SU(3) electrons at fillings 1/2, 2/3 and 5/3 of the lowest Landau level, near a stronger dielectric

Electrons with three degenerate flavours on the infinite plane are confined to the lowest Landau level, with ν particles per flux quantum. Lengths are in magnetic lengths ℓ, and energies in e²/ℓ. A half-space with 3 times the host's permittivity begins at distance 3, which gives each unit charge an image −0.5. The pair potential is v(r) = 1/r − 0.5/√(r² + 36), with transform v̂(k) = 2π(1 − 0.5 exp(−6k))/k. We bound ε, the least interaction energy per particle less the uniform mean field, over all flavour states, in this projected model.

Bounds are rounded outwards: lower ones and their terms down, and upper ones (the trial states' energies) up. Gaps and percentages come from the printed numbers.

The guiding centres Rⱼ have a structure factor s = ⟨|Σⱼ exp(ik·Rⱼ)|²⟩/N ≥ 0, averaged over angles and without the mean density's peak. Write x = k² and [f] = ∫s f exp(−x/2) dx. A particle has on average aₘ = 2ν − 2(−1)ᵐ + [Lₘ] ≥ 0 partners of relative angular momentum m, with Laguerre's Lₘ(x). Swapping a pair's flavours gives −(−1)ᵐ, so the SU(3) generators' structure factor, also nonnegative, has moments [Lₘ]′ = 16/3 − (4/3)aₘ for even m and −16/3 + (2/3)aₘ for odd m. Pairs of holes can't be negative in number either, so aₘ ≥ 16 − 24/ν for odd m and 8 − 12/ν for even m. With U = v̂/(4π), ε = ε₀ + [U]/2, where ε₀ = −½∫U exp(−x/2) dx = −0.5861, rounded down. Since s ≥ 0, any W ≤ U has [W] ≤ [U], and any Y ≥ 0 has [Y] ≥ 0. A certificate is a W whose moment the constraints bound from below. Interval arithmetic proves each inequality for all x > 0.

ν = 1/2.
W = (1031/3000)L₀ + 0.032L₁ = 1127/3000 − 0.032x ≤ U
Y = 0.001L₀ ≥ 0

x | 0.5 | 1 | 2 | 4 | 7 | 10 | 15
U | 0.7020 | 0.4994 | 0.3535 | 0.2500 | 0.1890 | 0.1581 | 0.1291
W | 0.3597 | 0.3437 | 0.3117 | 0.2477 | 0.1517 | 0.0557 | −0.1043
Y | 0.0010 | 0.0010 | 0.0010 | 0.0010 | 0.0010 | 0.0010 | 0.0010

So [W] − [Y]′ = 0.618 − (1127/1500)ν + 0.345a₀ + 0.032a₁, and ε ≥ −0.5861 + 0.1211 = −0.4650.

ν = 2/3.
W = 0.289L₀ + 0.017L₁ = 0.306 − 0.017x ≤ U

x | 0.5 | 1 | 2 | 4 | 6 | 10 | 15
U | 0.7020 | 0.4994 | 0.3535 | 0.2500 | 0.2041 | 0.1581 | 0.1291
W | 0.2975 | 0.2890 | 0.2720 | 0.2380 | 0.2040 | 0.1360 | 0.0510

So [W] = 0.544 − 0.612ν + 0.289a₀ + 0.017a₁, and ε ≥ −0.5861 + 0.0680 = −0.5181.

ν = 5/3. No short certificate was found that gains much.

Upper bounds come from Hartree–Fock states with full flavours and one partly filled. Uniform occupation f of a flavour gives its particles fε₀.

State | ν = 1/2 | ν = 2/3 | ν = 5/3
uniform occupation | −0.293 | −0.390 | −0.507
stripes | −0.394 (period 4.1) | −0.454 (period 4.3) | −0.533 (period 4.3)
triangular Wigner crystal | −0.403 | −0.467 (of holes) | −0.538 (of holes)
triangular crystal of 2-particle bubbles | −0.396 | −0.449 (of holes) | −0.531 (of holes)

Optimized lower bounds follow, first from the pair constraints up to a given m, and last with one group of them left out.

Constraints | ν = 1/2 | ν = 2/3 | ν = 5/3 | Time
s ≥ 0 alone | −0.587 | −0.587 | −0.587 | –
m ≤ 1 | −0.462 | −0.519 | −0.587 | 0.05 s
m ≤ 3 | −0.462 | −0.519 | −0.587 | 0.06 s
m ≤ 5 | −0.462 | −0.518 | −0.587 | 0.08 s
m ≤ 7 | −0.461 | −0.518 | −0.587 | 0.08 s
m ≤ 11 | −0.461 | −0.518 | −0.587 | 0.1 s
m ≤ 15 | −0.461 | −0.518 | −0.587 | 0.2 s
m ≤ 19 | −0.461 | −0.518 | −0.587 | 0.2 s
m ≤ 19 without aₘ ≥ 0 | −0.587 | −0.587 | −0.587 | –
m ≤ 19 without the flavour channel | −0.461 | −0.518 | −0.587 | –
m ≤ 19 without hole pairs | – | – | −0.587 | –

With gaps relative to the best trial energy:
At ν = 1/2, −0.461 ≤ ε ≤ −0.403 (14%); at maximal polarization, the pair constraints of the one partly filled flavour give ε ≥ −0.457.
At ν = 2/3, −0.518 ≤ ε ≤ −0.467 (11%); at maximal polarization, the pair constraints of the one partly filled flavour give ε ≥ −0.485.
At ν = 5/3, −0.587 ≤ ε ≤ −0.538 (9.1%); at maximal polarization, the pair constraints of the one partly filled flavour give ε ≥ −0.546.

The first amplitudes at the relaxations' optima are uncertified, and 0 means under 0.0005. They're left out for ν = 5/3.

m | 0 | 1 | 2 | 3 | 4 | 5 | 6 | 7
pseudopotential Vₘ | 0.807 | 0.367 | 0.260 | 0.207 | 0.175 | 0.153 | 0.137 | 0.124
ν = 1/2: aₘ with pair constraints | 0 | 0 | 0.19 | 4.69 | 1.06 | 0 | 0 | 0
in the best trial state | 0 | 1.17 | 0 | 2.57 | 0 | 1.99 | 0 | 1.50
ν = 2/3: aₘ with pair constraints | 0 | 0 | 4.59 | 1.18 | 0 | 0 | 0 | 3.36
in the best trial state | 0 | 2.14 | 0 | 2.70 | 0 | 3.04 | 0 | 2.76